Sturmian bounds for H₅⁴⁺ as a piece of the body-centred cubic lattice

Nuclei 1–5, each of charge 1, are fixed at (0,1,0), (1,0,1), (2,1,0), (3,2,1) and (4,1,0), in units of 4/√3. An electron in ℝ³, at distances r₁, …, r₅ from them, has H = −½Δ − 1/r₁ − … − 1/r₅ in atomic units. We enclose its ground energy E.

Bounds are rounded outwards (lower ones down, upper ones up), and the ratios Mv/v up for E's lower bound and down for its upper one. Gaps and percentages of −E come from the printed bounds.

The point group C₂ makes the sites within {1,5} and {2,4} equivalent. The table gives the distances Rᵢⱼ, the potential of the other charges Zⱼ, and ⟨H⟩ (rounded up) in each nucleus's own 1s orbital. Distances, overlaps and matrices are shown rounded, but used unrounded.
site | to 1 | to 2 | to 3 | to 4 | to 5 | Σ Zⱼ/Rᵢⱼ | 1s energy
1 | 0 | 4 | 4.62 | 7.66 | 9.24 | 0.705 | −1.20
2 | 4 | 0 | 4 | 6.53 | 7.66 | 0.784 | −1.28
3 | 4.62 | 4 | 0 | 4 | 4.62 | 0.933 | −1.43
Site 3 gives E ≤ −1.43, and merging all 5 units of charge gives E ≥ −12.5.

In the inner product of −½Δ + k²/2, k/rᵢ = Σₙ Pᵢₙ/n, where Pᵢₙ projects on the n² Sturmians of shell n about site i (hydrogen orbitals, all with exponent k). So H ≥ −k²/2 exactly when K = Σ ZᵢPᵢₙ/n is at most k (Birman–Schwinger). Past shell N, replacing 1/n by 1/(N+1) raises K and gives a lower bound on E, while replacing it by 0 gives an upper bound. As Σₙ Pᵢₙ = 1, either leaves a finite matrix.

For N = 1, K ≤ 2.5 + ½Σ ZᵢPᵢ₁, and that sum's nonzero eigenvalues are those of Mᵢⱼ = S(Rᵢⱼ)Zⱼ, with the overlap S(R) = (1+kR)e^(−kR). For a positive v, the top one lies between the least and greatest (Mv)ᵢ/vᵢ (Collatz–Wielandt). At k = 3.05, S(4) = 6.6×10⁻⁵ and the rest are under 0.0005. With v = 1 the greatest ratio is 1.001. So K ≤ 2.5 + 1.001/2 ≤ 3.05, and E ≥ −4.65125.
For the upper bound, K ≥ Σ ZᵢPᵢ₁. At k = 1.12, S(4) = 0.062, S(4.62) = 0.035, S(6.53) = 0.0055, S(7.66) = 0.0018 and the rest are under 0.0005. Here are M, with its columns summed over equivalent sites, and a v:
M | 1,5 | 2,4 | 3 | v | Mv/v
1 | 1.000 | 0.064 | 0.035 | 2 | 1.166
2 | 0.064 | 1.006 | 0.062 | 3 | 1.130
3 | 0.070 | 0.124 | 1 | 4 | 1.128
So K reaches 1.128 ≥ 1.12, and E ≤ −0.6272.

More shells, with k tuned, give these bounds in interval arithmetic. Only functions invariant under C₂ are needed, as the ground state is positive.
N | functions | tail 5/(N+1) | lower | upper | gap/(−E) | time
1 | 3 | 5/2 | −4.51 | −0.64 | 267% | 30 ms
2 | 13 | 5/3 | −2.73 | −0.78 | 134% | 30 ms
3 | 36 | 5/4 | −2.02 | −0.98 | 72% | 30 ms
4 | 76 | 1 | −1.69 | −1.16 | 37% | 40 ms
6 | 229 | 5/7 | −1.52 | −1.39 | 9.0% | 0.1 s
8 | 512 | 5/9 | −1.481 | −1.434 | 3.2% | 0.4 s
12 | 1628 | 5/13 | −1.467 | −1.452 | 1.0% | 5.0 s
From N = 8 to 12 the gap falls like N^−2.8. The upper bound passes site 3's −1.43 by N = 8. An uncertified Ritz calculation in 251 Gaussians gives −1.461.

A cut only misprices the weight beyond it. Here, uncertified, are the N = 12 trial state's weights ⟨Pᵢₙ⟩ in percent, the Gaussians' ⟨1/rᵢ⟩ = −∂E/∂Zᵢ, and the same derivative of the N = 2 lower bound.
site | n=1 | 2 | 3 | 4 | 5 | 6 | 7 | n>7 | ⟨1/rᵢ⟩ | at N=2
1 | 1.0 | 2.1 | 7.2 | 18.2 | 26.7 | 21.0 | 9.9 | 13.9 | 0.225 | 0.939
2 | 4.7 | 6.2 | 13.6 | 24.9 | 25.5 | 12.2 | 3.9 | 9.0 | 0.299 | 1.12
3 | 59.4 | 23.7 | 7.8 | 4.5 | 2.5 | 0.5 | 0.6 | 1.0 | 0.848 | 1.30
So ⟨−½Δ⟩ ≈ −1.461 + 2×0.225 + 2×0.299 + 0.848 ≈ 0.44. Cutting only some sites from 8 shells to 2 drops the lower bound from −1.481 to −1.956 for {1,5} (33% of −E), −1.895 for {2,4} (29%) and −1.552 for {3} (4.9%).

Changing the charge of {3}, at N = 8:
charge | E
0.25 | [−1.172, −1.100]
0.5 | [−1.243, −1.177]
0.75 | [−1.328, −1.276]
1 | [−1.481, −1.434]
1.25 | [−1.766, −1.668]
1.5 | [−2.15, −1.96]
E is concave in it, with slope −⟨1/r₃⟩. So the chords from 1 to 0.75 and 1.25 prove 0.42 ≤ ⟨1/r₃⟩ ≤ 1.33.